Bottom of the lowest band, from local energies, in a hexagonal lattice with space group P6̄c2

A particle in the infinite continuum has H = −∇² + V, where

V = 0.1 C₁ + 0.2 C₂
C₁ = sin x − sin y − sin(x − y)
C₂ = [sin(2x − y) − sin(x − 2y) − sin(x + y)] sin z

The coordinates are the phases bᵢ·r of the cell's reciprocal basis, so ∇² = ∂x² + ∂x∂y + ∂y² + 0.25∂z², with energies in units of ħ²b₁²/2m. Reciprocal vectors G = (h, j, l) have integer entries, and |G|² = h² + hj + j² + 0.25l². Bound the least energy E₀, which is measured from V's mean.

Bounds and percentage ranges are rounded outwards (lower limits down, upper ones up). Percentages come from the printed numbers.

Term by term V ≥ −(0.1×3 + 0.2×3) = −0.9, and subdividing the cell proves V ≥ v = −0.535. To improve on E₀ ≥ −0.535, write H = (∇ + ∇S)†·(∇ + ∇S) + ε, with S real and periodic. Here ε = V + ∇²S − |∇S|² is the local energy of exp(−S). The first term is nonnegative and annihilates exp(−S), so min ε ≤ E₀ ≤ max ε (Barta).

Build S from C₁ and C₂. Each symmetrized wave C below has −∇²C = tC, so its coefficient in ∇Cᵢ·∇Cⱼ is that in CᵢCⱼ times (tᵢ + tⱼ − t)/2.

wave | t | size at most
C₁ | 1 | 3
C₂ | 3.25 | 3
C₃ = cos x + cos y + cos(x − y) | 1 | 3
C₄ = cos 2z | 1 | 1
C₅ = cos(2x − y) + cos(x − 2y) + cos(x + y) | 3 | 3
C₆ = cos 2x + cos 2y + cos(2x − 2y) | 4 | 3
C₇ = [cos(2x − y) + cos(x − 2y) + cos(x + y)] cos 2z | 4 | 3
C₈ = [cos(3x − 2y) − cos(3x − y) − cos(2x − 3y) + cos(2x + y) + cos(x − 3y) − cos(x + 2y)] sin z | 7.25 | 6
C₉ = cos 3x + cos 3y + cos(3x − 3y) | 9 | 3
C₁₀ = [cos 3x + cos 3y + cos(3x − 3y)] cos 2z | 10 | 3
C₁₁ = cos(4x − 2y) + cos(2x − 4y) + cos(2x + 2y) | 12 | 3
C₁₂ = [cos(4x − 2y) + cos(2x − 4y) + cos(2x + 2y)] cos 2z | 13 | 3

C₁² = 3/2 − C₃ + C₅ − (1/2) C₆, so |∇C₁|² = 3/2 − (1/2) C₃ − (1/2) C₅ + (1/2) C₆
C₁C₂ = (1/2) C₈, so ∇C₁·∇C₂ = −(3/4) C₈
C₂² = 3/4 − (3/4) C₄ − (1/2) C₅ + (1/2) C₇ + (1/2) C₉ − (1/2) C₁₀ − (1/4) C₁₁ + (1/4) C₁₂, so |∇C₂|² = 39/16 − (33/16) C₄ − (7/8) C₅ + (5/8) C₇ − (5/8) C₉ + (7/8) C₁₀ + (11/16) C₁₁ − (13/16) C₁₂

For S = s₁C₁ + s₂C₂, ε has mean −1.5 s₁² − 2.4375 s₂², and its terms include C₁ times 0.1 − s₁ and C₂ times 0.2 − 3.25 s₂.

The coefficients 0.1 and 4/65 would make ∇²S cancel V. Tuned for a term-by-term estimate, S = 0.1 C₁ + 0.061 C₂ gives
ε = −0.0240699375 + 0.00175 C₂ + 0.005 C₃ + 0.0076745625 C₄ + 0.008255875 C₅ − 0.005 C₆ − 0.002325625 C₇ + 0.00915 C₈ + 0.002325625 C₉ − 0.003255875 C₁₀ − 0.0025581875 C₁₁ + 0.0030233125 C₁₂.
The waves add up to at most 0.16306 in size, so E₀ ≥ −0.1872.

Tuned for the true minimum, S = 0.079 C₁ + 0.058 C₂ gives
ε = −0.01756125 + 0.021 C₁ + 0.0115 C₂ + 0.0031205 C₃ + 0.00693825 C₄ + 0.006064 C₅ − 0.0031205 C₆ − 0.0021025 C₇ + 0.006873 C₈ + 0.0021025 C₉ − 0.0029435 C₁₀ − 0.00231275 C₁₁ + 0.00273325 C₁₂.
At (0, π, π/2), ε ≈ −0.0653, and subdivision proves −0.0730 ≤ ε ≤ 0.055 everywhere.

Since min ε is concave in S, it can be maximized numerically, and then proved by subdivision. The listed waves join S in order of their terms' sizes in the last ε above. The shortfall is measured from the upper end of −0.02407 ≤ E₀ ≤ −0.02406, which Ritz's method and a Schur complement give in 543 fully symmetric functions (the ground state is positive, so it has that symmetry).

waves in S | rounded coefficients of C₁, C₂ | E₀ ≥ | relative shortfall | time
C₁ and C₂ | 0.078, 0.058 | −0.0730 | 203% | 94 ms
+ C₅, C₈ | 0.095, 0.059 | −0.0628 | 161% | 0.5 s
+ C₃, C₆, C₁₀ | 0.099, 0.060 | −0.0490 | 104% | 0.3 s
+ C₄, C₇, C₉, C₁₁, C₁₂ | 0.098, 0.061 | −0.0277 | 15% | 0.7 s
+ 12 more from the previous row's ε | 0.099, 0.061 | −0.0257 | 6.8% | 1.0 s

Add one wave to C₁ and C₂ and optimize again, for six of the ten others. C₃ with a rounded coefficient of 0.0091 gives E₀ ≥ −0.0662 (removing 14% of the shortfall), C₅ with 0.0047 gives −0.0640 (18%), C₆ with −0.00070 gives −0.0667 (13%), C₁₀ with −0.00074 gives −0.0662 (14%) and C₁₂ with 0.00020 gives −0.0671 (12%). C₈ removes little or nothing.

Second-order perturbation theory gives −0.1²×(3/2)/1 − 0.2²×(3/4)/3.25 ≈ −0.02423, which is provably too low, by 0.66% to 0.71% of |E₀|.